Exactly solvable pieces for the mixed-spin (1/2, 3/2) Heisenberg model on the diamond-decorated CdSO₄ net, J = (1, 3/4, 1/4, −1/2)

Spins 1/2 (A and B sites) and 3/2 (C sites) sit on the infinite CdSO₄ net with every bond replaced by a bonded pair of sites, each joined to both its ends. Its 3D cell has ten sites (A1, A2, B1 to B4, C1 to C4), and B1(−1,0,0) is B1 shifted by (−1,0,0) cells. Each cell's 20 bonds form four symmetry classes:
class 1, J₁ = 1: A1–B1, A1–B1(−1,0,0), A1–B2, A1–B2(−1,0,0), A2–B3, A2–B3(0,1,0), A2–B4, A2–B4(0,1,0) (making one-dimensional strands)
class 2, J₂ = 3/4: B1–B2, B3–B4 (making dimers)
class 3, J₃ = 1/4: A1–C1, A1–C2, A1–C3(0,0,1), A1–C4(0,0,1), A2–C1, A2–C2, A2–C3, A2–C4 (making one-dimensional strands)
class 4, J₄ = −1/2: C1–C2, C3–C4 (making dimers)
H = Σ J Sᵢ·Sⱼ counts each bond once, with ħ = 1. Bound the ground-state energy per site, e.

Decimal bounds are rounded outwards (lower ones down, upper ones up). Gaps and percentages come from the printed numbers.

Let cₖ be the mean of ⟨S·S⟩ over class k. The classes have 4/5, 1/5, 4/5 and 1/5 bonds per site, so e = (4/5)c₁ + (3/20)c₂ + (1/5)c₃ − (1/10)c₄. An operator inequality on a small piece, averaged over its symmetry copies, constrains c₁, c₂, c₃ and c₄ in any state. Minimizing e under such constraints gives a lower bound. A piece's sites are numbered as listed, and a sum of spins shares its letter with its quantum number.

Single bonds allow −3/4 ≤ c₁, c₂ ≤ 1/4 for spins 1/2 and 1/2, −5/4 ≤ c₃ ≤ 3/4 for spins 1/2 and 3/2 and −15/4 ≤ c₄ ≤ 9/4 for spins 3/2 and 3/2, so e ≥ −19/16, with the optimum c = (−3/4, −3/4, −5/4, 9/4).

Stars.
(a) On the three-arm star {B1, A1, B2, A1(1,0,0)}, K = S₂+S₃+S₄ and T = S₁+K give S₁·K = (1/2)T(T+1) − (1/2)K(K+1) − 3/8, with minimum −5/4 at (K, T) = (3/2, 1) (next −3/4 at (1/2, 0), then 1/4 at (1/2, 1)). Its bonds 1–2, 1–4 (class 1) and 1–3 (class 2) give 2c₁ + c₂ ≥ −5/4, which the last optimum's −9/4 violates.
(b) On the four-arm star {A1, B1, B2, B1(−1,0,0), B2(−1,0,0)}, K = S₂+S₃+S₄+S₅ and T = S₁+K give S₁·K = (1/2)T(T+1) − (1/2)K(K+1) − 3/8, with minimum −3/2 at (K, T) = (2, 3/2) (next −1 at (1, 1/2), then 0 at (0, 1/2)). Its four bonds of class 1 give 4c₁ ≥ −3/2, which the last optimum's −3 violates.
(c) On the eight-arm star {A1, B1, B2, B1(−1,0,0), B2(−1,0,0), C1, C2, C3(0,0,1), C4(0,0,1)}, K = S₂+…+S₉ and T = S₁+K give S₁·K = (1/2)T(T+1) − (1/2)K(K+1) − 3/8, with minimum −9/2 at (K, T) = (8, 15/2) (next −4 at (7, 13/2), then −7/2 at (6, 11/2)). Its bonds 1–2, 1–3, 1–4, 1–5 (class 1) and 1–6, 1–7, 1–8, 1–9 (class 3) give 4c₁ + 4c₃ ≥ −9/2, which the last optimum's −8 violates.
By c₄ ≤ 9/4, (a), (b) and (c), e = (1/10)(−c₄) + (3/20)(2c₁ + c₂) + (3/40)(4c₁) + (1/20)(4c₁ + 4c₃) ≥ −9/40 − 3/16 − 9/80 − 9/40 = −3/4, now at c = (−3/8, −1/2, −3/4, 9/4).

Simplices.
(d) On the triangle {A1, B1, B2}, T = S₁+S₂+S₃ gives S₁·S₂ + S₁·S₃ + S₂·S₃ = (1/2)T(T+1) − 9/8, with minimum −3/4 at T = 1/2 (next 3/4 at 3/2). Its bonds 1–2, 1–3 (class 1) and 2–3 (class 2) give 2c₁ + c₂ ≥ −3/4, which the last optimum's −5/4 violates.
By c₄ ≤ 9/4, (b), (c) and (d), e = (1/10)(−c₄) + (3/40)(4c₁) + (1/20)(4c₁ + 4c₃) + (3/20)(2c₁ + c₂) ≥ −9/40 − 9/80 − 9/40 − 9/80 = −27/40, now at c = (−3/8, 0, −3/4, 9/4).

Complete multipartite pieces gain nothing, as c = (−3/8, 0, −3/4, 9/4) still satisfies both inequalities kept for these pieces: 4c₃ ≥ −4, from equal weights on the square {A1, A2, C1, C2} (opposite corners first); and 4c₁ ≥ −2, from equal weights on the square {A1, A1(1,0,0), B1, B2} (opposite corners first).

Pieces with weighted inner bonds.
(e) On the bow tie {A1, B1, B2, B1(−1,0,0), B2(−1,0,0)}, K = S₂+S₃, L = S₄+S₅, M = K+L and T = S₁+M give 2S₁·M + S₄·S₅ + S₂·S₃ = T(T+1) − M(M+1) + (1/2)L(L+1) + (1/2)K(K+1) − 9/4, with minimum −5/2 at (K, L, M, T) = (0, 1, 1, 1/2) and (1, 1, 2, 3/2) (next −3/2 at (0, 0, 0, 1/2) and (1, 1, 1, 1/2)), up to swapping like groups of sites. Its bonds 1–2, 1–3, 1–4, 1–5 (class 1) and 2–3, 4–5 (class 2), counted with their weights, give 8c₁ + 2c₂ ≥ −5/2, which the last optimum's −3 violates.
By c₄ ≤ 9/4, (c) and (e), e = (1/10)(−c₄) + (1/20)(4c₁ + 4c₃) + (3/40)(8c₁ + 2c₂) ≥ −9/40 − 9/40 − 3/16 = −51/80, now at c = (−3/8, 1/4, −3/4, 9/4).

Trial states give upper bounds.
Put B1, B2, B3, B4, C1, C2, C3 and C4 down and A1 and A2 up in every cell. Then 8 of 8, 0 of 2, 8 of 8 and 0 of 2 bonds are antiparallel, so c = (−1/4, 1/4, −3/4, 9/4) and e ≤ −43/80 = −0.5375.
On each antiparallel bond of class 1, with i up and j down, now apply exp(−2iθ SˣᵢSʸⱼ), and write s = sin θ, u = cos θ. These gates commute, and a partner of spin S shortens a site's mean spin by u^(2S). Summing 2S over a site's partners gives m = 4 (A1, A2), 2 (B1, B2, B3, B4) and 0 (C1, C2, C3, C4). With g = uᵐ⁻¹, a gated bond's ⟨S·S⟩ is multiplied by gᵢgⱼ + s(gᵢ + gⱼ), and any other's by u^(2S) for each partner that its ends don't share:
  c₁ = −(1/4)u⁴ − (1/4)su − (1/4)su³
  c₂ = 1/4
  c₃ = −(3/4)u⁴
  c₄ = 9/4
At s = 0.25, c ≈ (−0.3370, 0.25, −0.6592, 2.25) and e ≤ −0.5889.
Or isolate the triangle {A1, B1, B2}, the bow tie {A2, C1, C2, C3, C4} and the bond {B3, B4}, repeated in every cell. Rotation-averaged ground states make all other bonds vanish. On {A1, B1, B2}, K = S₂+S₃ and T = S₁+K give S₁·K + (3/4)S₂·S₃ = (1/2)T(T+1) − (1/8)K(K+1) − 15/16, with minimum −13/16 at (K, T) = (1, 1/2). On {A2, C1, C2, C3, C4}, K = S₂+S₃, L = S₄+S₅, M = K+L and T = S₁+M give (1/4)S₁·M − (1/2)S₄·S₅ − (1/2)S₂·S₃ = (1/8)T(T+1) − (1/8)M(M+1) − (1/4)L(L+1) − (1/4)K(K+1) + 117/32, with minimum −25/8 at (K, L, M, T) = (3, 3, 6, 11/2). So e ≤ (−13/16 − 25/8 − 9/16)/10 = −9/20 = −0.45.

Each row keeps the pieces above it, except in the last column. Gaps run from the exact fractions above to the −0.5889 of the gated state, relative to its magnitude.
pieces added | inequalities kept for these pieces (the strongest for each left side) | e ≥ | gap | e ≥ from these and single bonds
single bonds | 8 | −1.1875 | 102% | −1.1875
stars | 11 | −0.7500 | 27% | −0.7500
simplices | 2 | −0.6750 | 15% | −0.8375
complete multipartite pieces | 2 | −0.6750 | 15% | −0.9375
pieces with weighted inner bonds | 59 | −0.6375 | 8.3% | −0.6375
The last column also rests on:
  8c₁ + 2c₂ + 8c₃ ≥ −17/2, from weights 2 (1–2, 1–3, 1–4, 1–5, 1–6, 1–7, 1–8, 1–9) and 1 (6–7, 8–9) on the 9-site piece {A1, C1, C2, C3(0,0,1), C4(0,0,1), B1, B2, B1(−1,0,0), B2(−1,0,0)}
  for simplices, e = (1/4)(−c₂) + (1/5)c₃ + (1/10)(−c₄) + (2/5)(2c₁ + c₂) ≥ −1/16 − 1/4 − 9/40 − 3/10 = −67/80
  for complete multipartite pieces, e = (3/20)c₂ + (1/10)(−c₄) + (1/20)(4c₃) + (1/5)(4c₁) ≥ −9/80 − 9/40 − 1/5 − 2/5 = −15/16
  for pieces with weighted inner bonds, e = (1/20)(−c₂) + (1/10)(−c₄) + (3/40)(8c₁ + 2c₂) + (1/40)(8c₁ + 2c₂ + 8c₃) ≥ −1/80 − 9/40 − 3/16 − 17/80 = −51/80
Of the inequalities kept in all rows together, 66 aren't printed above, as no bound in the table needs them.

So −0.6375 ≤ e ≤ −0.5889. The gated state leaves slack 0 in c₄ ≤ 9/4, 0.5152 in (c) and 0.3040 in (e). Multiplied by 1/10, 1/20 and 3/40, that is 0%, 53% and 47% of the gap of 0.0486. With e ≤ −0.5889, single bonds and the lettered inequalities force −0.375 ≤ c₁ ≤ −0.088; c₂ ≥ −0.574; −1.037 ≤ c₃ ≤ −0.507; c₄ ≥ 1.764.

Varying J₂ alone also uses:
  8c₁ + 2c₂ + 8c₃ ≥ −17/2, as above
The bound is then a broken line:
J₂ | optimal c | e ≥
0 to 1 | (−3/8, 1/4, −3/4, 9/4) | −27/40 + (1/20)J₂
1 to 7/4 | (−1/4, −1/4, −3/4, 9/4) | −23/40 − (1/20)J₂
7/4 to 2 | (0, −3/4, −7/8, 9/4) | −2/5 − (3/20)J₂